An off-centre donor in a parabolic well and a perpendicular magnetic field

The confinement has ω_z = 4, and B = 1 lies along z. In effective atomic units and without spin, H = ½(p + A)² + 8(z − 0.5)² − 1/r, with A = (−½y, ½x, 0). Enclose E, the lowest level with L_z = m = −1, in the 3D continuum.

Bounds, including intermediate ones, are rounded outwards (lower ones down, upper ones up). Gaps and percentages come from the printed numbers.

In this sector H = H₀ − 1/r with H₀ = ½p² + 0.125ρ² + 8z² − 8z + 1.5, where ρ² = x² + y². Its transverse frequency is 0.5. Its spectrum in the sector starts at E₀ = 2·0.5 + 0.5·4 − 0.5 = 2.5.

Dropping the harmonic terms leaves the Coulomb level n = 2, so E ≥ −1/8 − 0.5. By the diamagnetic inequality, 0.25(p + A)² − 1/r ≥ −0.5/0.5. The rest of H is at least 1.6642, so E ≥ 0.6642. The tangent 0.125ρ² ≥ 0.433 − 0.375/ρ² turns |m| = 1 into 0.5 and n into 1.5, so dropping the well in z, E ≥ −0.2893. Giving 0.13p² to the attraction puts its level n = 2 at −0.125/0.26. Then H₀ − 0.13p² starts at 3·√0.74 − 0.5 ≥ 2.0806. Together, E ≥ 1.5998. From above, the trial function r e^(−λr) with nℓ = 2p has ⟨H⟩ = 0.5λ² − 0.5λ + 1.5 + 12.75/λ², and λ = 2.4 gives E ≤ 5.3936.

To prove E ≥ ε, show that H − ε has no negative eigenvalue. For a share t of the kinetic energy, write H − ε = [t(p² + λ²)/2 − 1/r] + W. The bracket is diagonal in the Sturmians, which are Coulomb functions with the common exponent λ and ⟨1/r⟩ = 1. Its entries are tλn − 1, with n = radial nodes + ℓ + 1, so only the first few are negative. If W ≥ 0, then W ≥ WP(PWP)⁻¹PW for any projector P (Aronszajn), and with P on a few Sturmians that leaves a finite matrix. For one function φ, with w = ⟨s, Wφ⟩ on each Sturmian s, the determinant changes sign, so that one negative eigenvalue is lifted, if ⟨φ, Wφ⟩ + Σw²/(tλn − 1) < 0. Sturmians left out of a table have w = 0.

Take t = 0.134, λ = 3 and ε = 1.66. Then H₀ − 0.067p² starts at 3·√0.866 − 0.5 ≥ 2.2917. That is at least ε + tλ²/2 = 2.263, so W ≥ 0. For the single Sturmian φ with nℓ = 2p,
  Wφ = [5.196/r − 4.66 + 0.125ρ² + 8z² − 8z]φ.
The table has each operator's element between s and φ at λ = 1. By scaling, w is their sum with the weights −4.66/3 ≈ −1.5533, 0.125/3³ ≈ 0.0046296, 8/3³ ≈ 0.29630 and −8/3² ≈ −0.88889, plus 5.196 for s = φ.
s (nℓ) | overlap | ρ² | z² | z | w | tλn − 1 | w²/(tλn − 1)
2p | 2 | 12 | 3 | 0 | 3.034 | −0.196 | −46.97
3p | −1 | −18 | −9/2 | 0 | 0.1366 | 0.206 | 0.09058
3d | 0 | 0 | 0 | 3 | −2.667 | 0.206 | 34.53
4p | 0 | 18√10/5 | 9√10/10 | 0 | 0.8960 | 0.608 | 1.320
4d | 0 | 0 | 0 | −√6/2 | 1.089 | 0.608 | 1.951
4f | 0 | −8√15/5 | 8√15/5 | 0 | 1.807 | 0.608 | 5.370
5p | 0 | −6√5/5 | −3√5/10 | 0 | −0.2112 | 1.01 | 0.04416
5f | 0 | 2√30/5 | −2√30/5 | 0 | −0.6390 | 1.01 | 0.4043
The last column and ⟨φ, Wφ⟩ = 3.034 add up to −0.23 < 0. That lifts the bracket's only negative entry, so E ≥ 1.66.

Now P takes all Sturmians with n ≤ N. The upper bound is Rayleigh–Ritz's in the same shells, with its own λ, and both are checked in interval arithmetic.
N | functions | λ | t | lower | upper | gap/binding | seconds, given λ
2 | 1 | 3 | 0.134 | 1.67 | 5.4 | 6.1 | 0.02
3 | 3 | 3 | 0.117 | 1.79 | 2.89 | 1.8 | 0.03
4 | 6 | 2.6 | 0.135 | 1.826 | 2.74 | 1.5 | 0.03
6 | 15 | 3 | 0.105 | 1.865 | 2.15 | 0.47 | 0.03
8 | 28 | 3 | 0.1032 | 1.876 | 1.971 | 0.16 | 0.04
11 | 55 | 4 | 0.06455 | 1.8850 | 1.900 | 0.024 | 0.06
15 | 105 | 5 | 0.0437 | 1.88736 | 1.8890 | 0.0027 | 0.2
21 | 210 | 6 | 0.03138 | 1.887580 | 1.887651 | 1.2e-4 | 0.5
29 | 406 | 6 | 0.03138 | 1.8876225 | 1.88762652 | 6.6e-6 | 2
37 | 666 | 8 | 0.018 | 1.887626397 | 1.887626415 | 2.9e-8 | 1
The binding energy obeys 0.612373585 ≤ E₀ − E ≤ 0.612373603, and relative gaps use its lower end. The earlier lower bounds fall short of the best upper one by 410% (free atom), 200% (diamagnetic inequality), 355% (tangent), 47% (shared kinetic energy) and 37% (one-function projection). For a host like InAs (mass 0.023, permittivity 15) the energy unit is 2.78 meV, so this level lies about 1.70 meV below E₀ at 0.553 T.

Keeping only the lowest angular momenta, at N = 21 and the same λ, with t searched afresh:
max ℓ | its weight in ψ at N = 37 (uncertified) | lower | upper
1 | 0.6228 | 1.38 | 5.1
2 | 0.1956 | 1.66 | 2.67
3 | 0.0609 | 1.75 | 2.63
4 | 0.0835 | 1.834 | 2.15
5 | 0.0050 | 1.854 | 2.13

The best Ritz function's moments (uncertified), with the first trial's in brackets, are ⟨1/r⟩ ≈ 0.657 (1.20), ⟨ρ²⟩ ≈ 3.07 (1.04), ⟨z²⟩ ≈ 0.364 (0.260) and ⟨z⟩ ≈ 0.489 (0).

Other levels, bounded the same way:
sector | level | lower | upper | level − E ≥ | ≤
m = 0 | 1 | 1.43108 | 1.43109 | −0.45655 | −0.45653
m = −2 | 1 | 2.03517 | 2.03521 | 0.14754 | 0.14759
m = −3 | 1 | 2.11157 | 2.11162 | 0.22394 | 0.22400

The sector's lowest level of H + gz is concave in g, and its slope is the mean ⟨z⟩. So the chords between lower bounds at ±g and E ≤ 1.887626415 enclose that mean.
g | lower at g | lower at −g | mean ≥ | ≤
2 | 2.743010184 | 0.784690730 | 0.42 | 0.56
0.2 | 1.984280323 | 1.788496746 | 0.483 | 0.496
0.02 | 1.897403173 | 1.877824864 | 0.4888 | 0.4901